Which empty orbitals to use in a restricted T2′ condition

Example 1: protonated hydrogen cyanide, in cc-pVDZ

Protonated hydrogen cyanide (CH₂N⁺, SMILES C#[NH+]). Its nuclei are fixed at these points, in Å:
C 0 0 0.6
N 0 0 −0.533
H3 0 0 1.675
H4 0 0 −1.548
We keep 10 electrons in 36 localized RHF/cc-pVDZ orbitals, and freeze 4 core electrons. Filled in Hartree–Fock: 1 = σ(C–N), 2 = πx(C–N), 3 = πy(C–N), 4 = σ(C–H3), 5 = σ(N–H4). Empty: 6 = σ*(C–N), 7 = πx*(C–N), 8 = πy*(C–N), 9 = σ*(C–H3), 10 = σ*(N–H4). Outer (empty, and beyond the valence shells): 11–19 = s, px, py, pz, dxy, dyz, dz², dxz, dx²−y² on C; 20–28 = s, px, py, pz, dxy, dyz, dz², dxz, dx²−y² on N; 29–32 = s, px, py, pz on H3; 33–36 = s, px, py, pz on H4.

H is the Hamiltonian in these orbitals, defined by its integrals rounded to doubles, and E₀ is its lowest singlet energy, in this finite basis and not the continuum. Energies are in millihartree, measured from the Hartree–Fock energy, rounded to −93.16832 hartree. Hartree–Fock means the solution that our iterations reach, which need not be the lowest. Bounds are proved, rounding errors included, and other numbers are only computed. The bounds are rounded outwards, and the windows between them come from the printed numbers. A solve can stop short of its optimum, usually by under 0.1 millihartree, so two solves of the same program can differ slightly.

A lower bound L comes from a semidefinite program that writes H − L as a sum of squares, plus terms that vanish at this electron number and spin. The P, Q and G conditions supply the squares O†O in which O is a sum of terms a_p a_q (P), of terms a†_p a†_q (Q), or of terms a†_p a_q and a constant (G). The T2′ condition supplies (C + u)†(C + u) + (C + v)(C + v)†, whose three-body parts cancel. Here C is a sum of cubic terms a†_p a_q a_r, and u and v are sums of single annihilators. We use the doublet part of T2′, in which C has spin ½ and is a sum of terms E_pq a_r, where E_pq = a†_p↑ a_q↑ + a†_p↓ a_q↓. The dual program minimizes the energy over one- and two-electron density matrices that give the vanishing terms a zero mean and no allowed square a negative one. No real state need have these relaxed density matrices. A square's mean is a quadratic form in its coefficients, so each condition says that this form's matrix has no negative eigenvalue. To write it, we normal-order the terms with respect to Hartree–Fock, and count distinct products of spin-orbital operators as orthonormal.

An upper bound comes from a trial state, for which we try two or more choices of orbitals and starting point, suggested by a rough solve with T2′, and keep the most promising. Apart from the bound, we compute the state's second-order perturbation correction, from a random sample of its terms if there are too many to sum.

A selected-CI trial state of about 500,000 determinants in localized orbitals gives E₀ ≤ −300.7, and second-order perturbation theory would lower its energy by 2.2. P, Q and G give E₀ ≥ −363.1, so the window between the bounds is 62.4 wide.

The whole T2′ matrix has rows for 36³ = 46656 index triples pqr. To keep it small, we allow only the triples with at least two indices among the 5 occupied orbitals and k of the 31 empty ones, with any u and v. Rotating the empty orbitals among themselves changes neither E₀ nor the bound from P, Q and G, but it does change this restricted bound. So we compare several ways to choose and order them. For each we list the first few by their main components, with their Fock energies and their occupations in the trial state, which has 0.254 electrons in all the empty orbitals. Then for each k we give the share of those electrons that the k orbitals hold, from their unrounded occupations, and the lowest and fifth-lowest eigenvalues of the restricted matrix at the relaxed density matrices of P, Q and G. These are in thousandths. A negative eigenvalue is a violation, and any above −0.05 is shown as 0.

Canonical orbitals diagonalize the spin-averaged Fock matrix, lowest first.
number | main components | Fock energy | occupation
1 | 0.95 πx*(C–N) | −123 | 0.057
2 | 0.95 πy*(C–N) | −123 | 0.057
3 | 0.62 σ*(N–H4) − 0.48 σ*(C–H3) − 0.42 outer s(H4) | −52 | 0.011
4 | 0.57 σ*(C–H3) − 0.51 outer s(H3) + 0.47 σ*(N–H4) | −18 | 0.008
5 | 0.59 outer s(C) + 0.48 outer s(H3) − 0.43 outer pz(C) | 97 | 0.007
6 | 0.63 outer s(H4) − 0.36 outer pz(C) − 0.36 σ*(C–N) | 306 | 0.012
7 | 0.93 outer py(C) + 0.27 outer py(N) | 383 | 0.008
Restricted to the first k of these:
k | triples | share of the electrons | lowest eigenvalue | fifth | E₀ ≥ | gain
4 | 7290 | 53% | −16.5 | −13.8 | −319.7 | 43.4
7 | 12096 | 64% | −17.7 | −15.3 | −314.6 | 48.5
11 | 19456 | 76% | −19.6 | −16.7 | −312.0 | 51.1
14 | 25270 | 84% | −21.2 | −18.1 | −309.1 | 54.0
17 | 30976 | 90% | −22.7 | −18.4 | −307.0 | 56.1

Localized orbitals are those listed above, valence before outer, and then by falling occupation in the trial state.
number | main components | Fock energy | occupation
1 | πx*(C–N) | −52 | 0.067
2 | πy*(C–N) | −52 | 0.067
3 | σ*(C–N) | 891 | 0.020
4 | σ*(N–H4) | 257 | 0.019
5 | σ*(C–H3) | 318 | 0.017
6 | outer px(N) | 726 | 0.005
7 | outer py(N) | 726 | 0.005
Restricted to the first k of these:
k | triples | share of the electrons | lowest eigenvalue | fifth | E₀ ≥ | gain
4 | 7290 | 68% | −16.8 | −15.4 | −316.9 | 46.2
7 | 12096 | 78% | −18.3 | −17.2 | −312.8 | 50.3
11 | 19456 | 84% | −19.8 | −18.0 | −309.6 | 53.5
14 | 25270 | 88% | −21.3 | −18.2 | −307.7 | 55.4
17 | 30976 | 92% | −22.4 | −18.4 | −306.9 | 56.2

Bare-core orbitals diagonalize the one-electron Hamiltonian in the field of just the nuclei and any frozen core, lowest first.
number | main components | Fock energy | occupation
1 | 0.93 πy*(C–N) + 0.25 outer py(N) | 195 | 0.063
2 | 0.93 πx*(C–N) + 0.25 outer px(N) | 195 | 0.063
3 | 0.98 σ*(C–N) | 915 | 0.020
4 | 0.82 σ*(N–H4) − 0.33 outer dz²(N) + 0.26 outer pz(N) | 553 | 0.019
5 | 0.52 outer s(N) + 0.43 σ*(C–H3) − 0.39 σ*(N–H4) | 705 | 0.011
6 | 0.60 outer dxz(N) − 0.60 outer px(N) − 0.33 outer dxz(C) | 830 | 0.007
7 | 0.60 outer dyz(N) − 0.60 outer py(N) − 0.33 outer dyz(C) | 830 | 0.007
Restricted to the first k of these:
k | triples | share of the electrons | lowest eigenvalue | fifth | E₀ ≥ | gain
4 | 7290 | 65% | −16.8 | −15.5 | −316.5 | 46.6
7 | 12096 | 75% | −19.1 | −17.4 | −311.8 | 51.3
11 | 19456 | 84% | −21.9 | −18.0 | −308.3 | 54.8
14 | 25270 | 90% | −22.5 | −18.3 | −307.0 | 56.1
17 | 30976 | 96% | −23.3 | −18.5 | −305.9 | 57.2

The trial state's natural orbitals diagonalize its density matrix, most occupied first.
number | main components | Fock energy | occupation
1 | 0.99 πx*(C–N) | −3 | 0.068
2 | 0.99 πy*(C–N) | −3 | 0.068
3 | 0.76 σ*(C–N) + 0.45 σ*(C–H3) − 0.42 σ*(N–H4) | 327 | 0.025
4 | 0.78 σ*(N–H4) + 0.55 σ*(C–H3) | 369 | 0.020
5 | 0.66 σ*(C–H3) − 0.59 σ*(C–N) − 0.38 σ*(N–H4) | 853 | 0.013
6 | 0.63 outer px(N) − 0.50 outer dxz(N) + 0.44 outer px(C) | 682 | 0.007
7 | 0.63 outer py(N) − 0.50 outer dyz(N) + 0.44 outer py(C) | 682 | 0.007
Restricted to the first k of these:
k | triples | share of the electrons | lowest eigenvalue | fifth | E₀ ≥ | gain
4 | 7290 | 71% | −17.1 | −16.2 | −316.7 | 46.4
7 | 12096 | 82% | −19.6 | −17.8 | −311.7 | 51.4
11 | 19456 | 91% | −21.9 | −18.3 | −307.8 | 55.3
14 | 25270 | 95% | −23.1 | −18.5 | −306.4 | 56.7
17 | 30976 | 97% | −23.4 | −18.5 | −305.8 | 57.3

Excess orbitals diagonalize the relaxed density matrix of P, Q and G minus the trial state's, largest first.
number | main components | Fock energy | occupation
1 | πy*(C–N) | −48 | 0.067
2 | πx*(C–N) | −48 | 0.067
3 | 0.66 σ*(C–N) − 0.57 σ*(N–H4) + 0.45 σ*(C–H3) | 219 | 0.025
4 | 0.65 σ*(N–H4) + 0.58 σ*(C–H3) − 0.25 outer dz²(N) | 301 | 0.019
5 | 0.58 outer dxz(N) − 0.46 outer px(N) − 0.44 outer dxz(C) | 770 | 0.007
6 | 0.58 outer dyz(N) − 0.46 outer py(N) − 0.44 outer dyz(C) | 771 | 0.007
7 | 0.47 outer s(N) − 0.46 outer dz²(N) − 0.40 σ*(N–H4) | 619 | 0.008
Restricted to the first k of these:
k | triples | share of the electrons | lowest eigenvalue | fifth | E₀ ≥ | gain
4 | 7290 | 70% | −17.3 | −16.3 | −316.9 | 46.2
7 | 12096 | 79% | −19.4 | −17.8 | −312.0 | 51.1
11 | 19456 | 90% | −22.3 | −18.4 | −308.0 | 55.1
14 | 25270 | 94% | −22.9 | −18.5 | −306.6 | 56.5
17 | 30976 | 97% | −23.3 | −18.5 | −305.9 | 57.2

All triples give E₀ ≥ −304.9, a window of 4.2, which is a gain of 58.2. As shares of that gain:
k | share of the triples | best orbitals | worst
4 | 16% | bare-core, 80% | canonical, 75%
7 | 26% | the trial state's natural, 88% | canonical, 83%
11 | 42% | the trial state's natural, 95% | canonical, 88%
14 | 54% | the trial state's natural, 97% | canonical, 93%
17 | 66% | the trial state's natural, 98% | canonical, 96%

Example 2: nitromethane with its C–H5, C–H6 and C–H7 bonds stretched to 1.25 Å, in 6-31G

The definitions and methods carry over from above, with every symbol now referring to this example.

Nitromethane (CH₃NO₂, SMILES C[N+](=O)[O-], with its heavy atoms numbered from the left), with its C–H5, C–H6 and C–H7 bonds stretched from 1.09 to 1.25 Å. Its nuclei are fixed at these points, in Å:
C −1.293 0.004 0
N 0.176 0.006 0
O3 0.726 −0.001 1.072
O4 0.726 −0.001 −1.072
H5 −1.68 −1.184 0
H6 −1.708 0.569 1.035
H7 −1.708 0.569 −1.035
We keep 24 electrons in 38 localized RHF/6-31G orbitals, and freeze 8 core electrons. Filled in Hartree–Fock: 1 = σ(C–N), 2 = σ(C–H5), 3 = σ(C–H6), 4 = σ(C–H7), 5 = σ(N–O3), 6 = π(N–O3), 7 = σ(N–O4), 8 = π(N–O4), 9 = s(O3), 10 = p(O3), 11 = s(O4), 12 = p(O4). Empty: 13 = σ*(C–N), 14 = σ*(C–H5), 15 = σ*(C–H6), 16 = σ*(C–H7), 17 = σ*(N–O3), 18 = π*(O3–N–O4), 19 = σ*(N–O4). Outer (empty, and beyond the valence shells): 20–23 = s, px, py, pz on C; 24–27 = s, px, py, pz on N; 28–31 = s, px, py, pz on O3; 32–35 = s, px, py, pz on O4; 36 = s on H5; 37 = s on H6; 38 = s on H7.

Energies are in millihartree, measured from the Hartree–Fock energy, rounded to −243.47783 hartree.

A selected-CI trial state of about 1 million determinants in localized orbitals gives E₀ ≤ −496.7, and second-order perturbation theory would lower its energy by 19.1. P, Q and G give E₀ ≥ −674.1, so the window between the bounds is 177.4 wide.

The whole T2′ matrix has rows for 38³ = 54872 index triples pqr. To keep it small, we allow only the triples with all three indices among the 12 occupied orbitals and k of the 26 empty ones, with any u and v. Rotating the empty orbitals among themselves changes neither E₀ nor the bound from P, Q and G, but it does change this restricted bound. So we compare several ways to choose and order them. For each we list the first few by their main components, with their Fock energies and their occupations in the trial state, which has 0.423 electrons in all the empty orbitals.

Canonical orbitals diagonalize the spin-averaged Fock matrix, lowest first.
number | main components | Fock energy | occupation
1 | 0.91 π*(O3–N–O4) + 0.29 σ*(C–H5) | 73 | 0.116
2 | 0.57 σ*(C–H5) + 0.47 σ*(C–H6) + 0.47 σ*(C–H7) | 181 | 0.021
3 | 0.61 σ*(C–H7) − 0.61 σ*(C–H6) + 0.31 outer s(H6) | 222 | 0.024
4 | 0.58 σ*(C–H5) − 0.37 σ*(C–H7) − 0.37 σ*(C–H6) | 244 | 0.030
5 | 0.82 σ*(C–N) + 0.50 outer px(C) | 282 | 0.021
6 | 0.60 σ*(N–O3) + 0.60 σ*(N–O4) + 0.31 outer s(N) | 483 | 0.027
7 | 0.56 σ*(N–O3) − 0.56 σ*(N–O4) + 0.45 outer pz(N) | 573 | 0.020
8 | 0.73 outer px(C) − 0.55 σ*(C–N) | 743 | 0.016
Restricted to the first k of these:
k | triples | share of the electrons | lowest eigenvalue | fifth | E₀ ≥ | gain
5 | 4913 | 50% | −20.1 | −15.5 | −662.6 | 11.5
8 | 8000 | 65% | −31.3 | −24.4 | −641.7 | 32.4
12 | 13824 | 73% | −36.9 | −28.8 | −624.5 | 49.6
16 | 21952 | 82% | −42.6 | −37.0 | −598.4 | 75.7
21 | 35937 | 94% | −50.4 | −42.2 | −568.0 | 106.1

MP2 natural orbitals diagonalize the density matrix of MP2's double excitations, most occupied first.
number | main components | Fock energy | occupation
1 | 0.98 π*(O3–N–O4) | 174 | 0.130
2 | 0.66 σ*(N–O4) + 0.66 σ*(N–O3) | 703 | 0.039
3 | 0.66 σ*(N–O3) − 0.66 σ*(N–O4) | 766 | 0.034
4 | 0.84 σ*(C–N) + 0.27 outer px(O3) + 0.27 outer px(O4) | 583 | 0.033
5 | 0.67 σ*(C–H7) − 0.67 σ*(C–H6) | 502 | 0.030
6 | 0.75 σ*(C–H5) − 0.41 σ*(C–H6) − 0.41 σ*(C–H7) | 465 | 0.031
7 | 0.58 σ*(C–H5) + 0.44 σ*(C–H7) + 0.44 σ*(C–H6) | 507 | 0.027
8 | 0.44 outer px(O4) − 0.44 outer px(O3) + 0.42 outer pz(N) | 1120 | 0.013
Restricted to the first k of these:
k | triples | share of the electrons | lowest eigenvalue | fifth | E₀ ≥ | gain
5 | 4913 | 63% | −30.6 | −22.2 | −650.6 | 23.5
8 | 8000 | 80% | −36.5 | −29.7 | −632.1 | 42.0
12 | 13824 | 91% | −43.2 | −36.4 | −601.1 | 73.0
16 | 21952 | 96% | −48.9 | −40.7 | −567.8 | 106.3
21 | 35937 | 99% | −51.8 | −44.3 | −539.0 | 135.1

The trial state's natural orbitals diagonalize its density matrix, most occupied first.
number | main components | Fock energy | occupation
1 | 0.98 π*(O3–N–O4) | 149 | 0.130
2 | 0.66 σ*(N–O4) + 0.66 σ*(N–O3) | 676 | 0.039
3 | 0.50 σ*(N–O3) − 0.50 σ*(N–O4) − 0.48 σ*(C–H7) | 567 | 0.035
4 | 0.74 σ*(C–N) + 0.41 σ*(C–H6) + 0.41 σ*(C–H7) | 475 | 0.034
5 | 0.90 σ*(C–H5) | 456 | 0.031
6 | 0.52 σ*(C–H7) − 0.52 σ*(C–H6) + 0.47 σ*(N–O3) | 682 | 0.029
7 | 0.57 σ*(C–N) − 0.50 σ*(C–H6) − 0.50 σ*(C–H7) | 464 | 0.029
8 | 0.58 outer px(O4) + 0.58 outer px(O3) + 0.38 outer px(N) | 1060 | 0.014
Restricted to the first k of these:
k | triples | share of the electrons | lowest eigenvalue | fifth | E₀ ≥ | gain
5 | 4913 | 64% | −29.1 | −21.4 | −653.7 | 20.4
8 | 8000 | 81% | −37.6 | −31.2 | −626.6 | 47.5
12 | 13824 | 91% | −43.6 | −36.7 | −600.7 | 73.4
16 | 21952 | 96% | −49.2 | −41.0 | −568.5 | 105.6
21 | 35937 | 99% | −51.9 | −44.5 | −539.0 | 135.1

Excess orbitals diagonalize the relaxed density matrix of P, Q and G minus the trial state's, largest first.
number | main components | Fock energy | occupation
1 | 0.94 π*(O3–N–O4) + 0.28 σ*(C–H5) | 98 | 0.123
2 | 0.98 σ*(C–N) | 373 | 0.030
3 | 0.56 σ*(C–H6) − 0.56 σ*(C–H7) + 0.38 σ*(N–O3) | 383 | 0.032
4 | 0.57 σ*(C–H7) + 0.57 σ*(C–H6) + 0.28 σ*(C–H5) | 397 | 0.032
5 | 0.52 σ*(N–O4) + 0.52 σ*(N–O3) − 0.42 σ*(C–H5) | 507 | 0.029
6 | 0.80 σ*(C–H5) − 0.32 π*(O3–N–O4) | 376 | 0.033
7 | 0.51 σ*(N–O4) − 0.51 σ*(N–O3) − 0.39 σ*(C–H7) | 606 | 0.024
8 | 0.46 outer s(N) + 0.39 outer s(O4) + 0.39 outer s(O3) | 937 | 0.015
Restricted to the first k of these:
k | triples | share of the electrons | lowest eigenvalue | fifth | E₀ ≥ | gain
5 | 4913 | 58% | −27.8 | −21.0 | −655.3 | 18.8
8 | 8000 | 76% | −37.0 | −30.7 | −630.9 | 43.2
12 | 13824 | 87% | −45.4 | −37.0 | −602.8 | 71.3
16 | 21952 | 93% | −49.2 | −40.8 | −578.8 | 95.3
21 | 35937 | 97% | −52.4 | −44.4 | −546.1 | 128.0

All triples give E₀ ≥ −522.0, a window of 25.3, which is a gain of 152.1. As shares of that gain:
k | share of the triples | best orbitals | worst
5 | 9.0% | MP2 natural, 15% | canonical, 7.6%
8 | 15% | the trial state's natural, 31% | canonical, 21%
12 | 25% | the trial state's natural, 48% | canonical, 33%
16 | 40% | MP2 natural, 70% | canonical, 50%
21 | 65% | MP2 natural and the trial state's natural, 89% | canonical, 70%

Example 3: the anion H₄NSi₂⁻ (SMILES [SiH2]=N[SiH2-]), in 6-31G

The definitions and methods carry over from above, with every symbol now referring to this example.

The anion H₄NSi₂⁻ (SMILES [SiH2]=N[SiH2-], with its heavy atoms numbered from the left). Its nuclei are fixed at these points, in Å:
Si1 0.016 −0.081 −1.529
N −0.099 0.485 −0.027
Si3 0.134 −0.081 1.589
H4 0.102 0.89 −2.636
H5 −0.182 −1.423 −2.127
H6 −0.558 −1.415 1.745
H7 −0.769 0.823 2.366
We keep 18 electrons in 32 localized RHF/6-31G orbitals, and freeze 22 core electrons. Filled in Hartree–Fock: 1 = σ(Si1–N), 2 = π(Si1–N), 3 = σ(Si1–H4), 4 = σ(Si1–H5), 5 = sp(N), 6 = σ(N–Si3), 7 = sp(Si3), 8 = σ(Si3–H6), 9 = σ(Si3–H7). Empty: 10 = σ*(Si1–N), 11 = π*(Si1–N), 12 = σ*(Si1–H4), 13 = σ*(Si1–H5), 14 = σ*(N–Si3), 15 = σ*(Si3–H6), 16 = σ*(Si3–H7). Outer (empty, and beyond the valence shells): 17–20 = s, px, py, pz on Si1; 21–24 = s, px, py, pz on N; 25–28 = s, px, py, pz on Si3; 29 = s on H4; 30 = s on H5; 31 = s on H6; 32 = s on H7.

Energies are in millihartree, measured from the Hartree–Fock energy, rounded to −634.41204 hartree.

A selected-CI trial state of about 500,000 determinants in localized orbitals gives E₀ ≤ −269.1, and second-order perturbation theory would lower its energy by 8.5. P, Q and G give E₀ ≥ −382.3, so the window between the bounds is 113.2 wide.

The whole T2′ matrix has rows for 32³ = 32768 index triples pqr. To keep it small, we allow only the triples with at least two indices among the 9 occupied orbitals and k of the 23 empty ones, with any u and v. Rotating the empty orbitals among themselves changes neither E₀ nor the bound from P, Q and G, but it does change this restricted bound. So we compare several ways to choose and order them. For each we list the first few by their main components, with their Fock energies and their occupations in the trial state, which has 0.379 electrons in all the empty orbitals.

Canonical orbitals diagonalize the spin-averaged Fock matrix, lowest first.
number | main components | Fock energy | occupation
1 | 0.92 π*(Si1–N) | 227 | 0.113
2 | 0.63 σ*(Si1–N) − 0.43 σ*(N–Si3) + 0.35 σ*(Si1–H5) | 307 | 0.026
3 | 0.61 outer pz(Si1) − 0.41 outer s(Si1) − 0.36 σ*(Si1–H4) | 351 | 0.010
4 | 0.46 σ*(N–Si3) + 0.44 outer pz(Si3) + 0.38 σ*(Si1–H4) | 372 | 0.022
5 | 0.53 outer py(Si3) + 0.36 outer py(Si1) − 0.35 σ*(Si3–H6) | 393 | 0.018
6 | 0.56 outer py(Si1) + 0.46 σ*(Si3–H6) + 0.40 σ*(Si1–H4) | 412 | 0.014
Restricted to the first k of these:
k | triples | share of the electrons | lowest eigenvalue | fifth | E₀ ≥ | gain
2 | 8954 | 37% | −45.7 | −33.6 | −321.5 | 60.8
5 | 13328 | 50% | −48.7 | −35.9 | −312.1 | 70.2
7 | 16384 | 56% | −49.9 | −37.7 | −305.8 | 76.5
11 | 22400 | 70% | −51.6 | −41.4 | −296.7 | 85.6
13 | 25168 | 77% | −52.4 | −43.2 | −293.8 | 88.5

Exchange orbitals diagonalize the exchange operator of the occupied orbitals that aren't frozen, largest first.
number | main components | Fock energy | occupation
1 | 0.94 π*(Si1–N) + 0.25 outer px(N) | 486 | 0.116
2 | 0.75 σ*(Si1–N) + 0.44 σ*(Si1–H5) + 0.28 σ*(Si1–H4) | 777 | 0.041
3 | 0.67 σ*(N–Si3) − 0.46 σ*(Si3–H6) + 0.33 outer py(N) | 914 | 0.032
4 | 0.46 σ*(Si1–H4) + 0.42 σ*(Si3–H7) − 0.42 σ*(N–Si3) | 962 | 0.029
5 | 0.59 σ*(Si3–H6) + 0.58 σ*(Si3–H7) + 0.41 σ*(N–Si3) | 950 | 0.023
6 | 0.59 σ*(Si1–H5) + 0.51 σ*(Si1–H4) − 0.50 σ*(Si1–N) | 967 | 0.020
Restricted to the first k of these:
k | triples | share of the electrons | lowest eigenvalue | fifth | E₀ ≥ | gain
2 | 8954 | 41% | −45.1 | −33.4 | −319.0 | 63.3
5 | 13328 | 64% | −48.8 | −38.0 | −305.3 | 77.0
7 | 16384 | 75% | −50.7 | −41.0 | −299.3 | 83.0
11 | 22400 | 84% | −52.8 | −43.3 | −293.0 | 89.3
13 | 25168 | 87% | −53.3 | −44.0 | −290.1 | 92.2

Bare-core orbitals diagonalize the one-electron Hamiltonian in the field of just the nuclei and any frozen core, lowest first.
number | main components | Fock energy | occupation
1 | 0.80 π*(Si1–N) + 0.53 outer px(N) | 792 | 0.082
2 | 0.82 σ*(Si1–N) + 0.30 σ*(N–Si3) − 0.29 outer pz(N) | 963 | 0.033
3 | 0.67 σ*(N–Si3) + 0.44 outer py(N) − 0.30 σ*(Si3–H6) | 987 | 0.031
4 | 0.60 outer py(N) − 0.40 σ*(N–Si3) + 0.32 σ*(Si1–H4) | 998 | 0.026
5 | 0.67 outer s(N) + 0.35 outer pz(Si1) + 0.34 outer s(Si1) | 1045 | 0.006
6 | 0.47 outer pz(N) − 0.40 outer px(N) − 0.32 σ*(Si3–H6) | 782 | 0.025
Restricted to the first k of these:
k | triples | share of the electrons | lowest eigenvalue | fifth | E₀ ≥ | gain
2 | 8954 | 30% | −43.6 | −31.1 | −320.6 | 61.7
5 | 13328 | 47% | −46.7 | −35.4 | −307.4 | 74.9
7 | 16384 | 63% | −49.6 | −39.7 | −300.2 | 82.1
11 | 22400 | 82% | −52.6 | −43.7 | −292.1 | 90.2
13 | 25168 | 86% | −54.3 | −44.6 | −289.8 | 92.5

Relaxed natural orbitals diagonalize the relaxed density matrix of P, Q and G, most occupied first.
number | main components | Fock energy | occupation
1 | 0.98 π*(Si1–N) | 263 | 0.127
2 | 0.65 σ*(Si1–H5) + 0.62 σ*(Si1–N) − 0.29 σ*(N–Si3) | 419 | 0.044
3 | 0.61 σ*(Si3–H6) − 0.51 σ*(Si3–H7) − 0.47 σ*(Si1–H4) | 552 | 0.035
4 | 0.90 σ*(N–Si3) + 0.36 σ*(Si1–H5) | 564 | 0.030
5 | 0.77 σ*(Si3–H6) + 0.45 σ*(Si1–H4) + 0.35 σ*(Si3–H7) | 580 | 0.025
6 | 0.76 σ*(Si3–H7) − 0.56 σ*(Si1–H4) | 632 | 0.026
Restricted to the first k of these:
k | triples | share of the electrons | lowest eigenvalue | fifth | E₀ ≥ | gain
2 | 8954 | 45% | −46.3 | −34.0 | −319.2 | 63.1
5 | 13328 | 69% | −50.3 | −39.6 | −304.7 | 77.6
7 | 16384 | 81% | −51.7 | −42.3 | −298.2 | 84.1
11 | 22400 | 89% | −54.7 | −44.9 | −290.3 | 92.0
13 | 25168 | 92% | −55.6 | −45.2 | −288.3 | 94.0

Excess orbitals diagonalize the relaxed density matrix of P, Q and G minus the trial state's, largest first.
number | main components | Fock energy | occupation
1 | 0.96 π*(Si1–N) | 242 | 0.123
2 | 0.60 σ*(Si1–N) − 0.54 σ*(N–Si3) + 0.46 σ*(Si1–H5) | 368 | 0.038
3 | 0.62 σ*(Si3–H7) − 0.58 σ*(Si3–H6) + 0.33 σ*(N–Si3) | 467 | 0.030
4 | 0.70 σ*(N–Si3) + 0.51 σ*(Si1–H5) + 0.29 σ*(Si3–H6) | 497 | 0.033
5 | 0.65 σ*(Si3–H6) + 0.59 σ*(Si1–H4) + 0.34 σ*(Si3–H7) | 515 | 0.024
6 | 0.65 σ*(Si1–H4) − 0.52 σ*(Si3–H7) − 0.37 σ*(Si1–N) | 549 | 0.023
Restricted to the first k of these:
k | triples | share of the electrons | lowest eigenvalue | fifth | E₀ ≥ | gain
2 | 8954 | 42% | −46.3 | −33.9 | −319.7 | 62.6
5 | 13328 | 66% | −50.3 | −38.8 | −305.7 | 76.6
7 | 16384 | 77% | −51.6 | −41.9 | −298.9 | 83.4
11 | 22400 | 85% | −53.6 | −44.4 | −291.4 | 90.9
13 | 25168 | 88% | −54.6 | −45.0 | −289.4 | 92.9

All triples give E₀ ≥ −284.0, a window of 14.9, which is a gain of 98.3. As shares of that gain:
k | share of the triples | best orbitals | worst
2 | 27% | exchange, 64% | canonical, 62%
5 | 41% | relaxed natural, 79% | canonical, 71%
7 | 50% | relaxed natural, 86% | canonical, 78%
11 | 68% | relaxed natural, 94% | canonical, 87%
13 | 77% | relaxed natural, 96% | canonical, 90%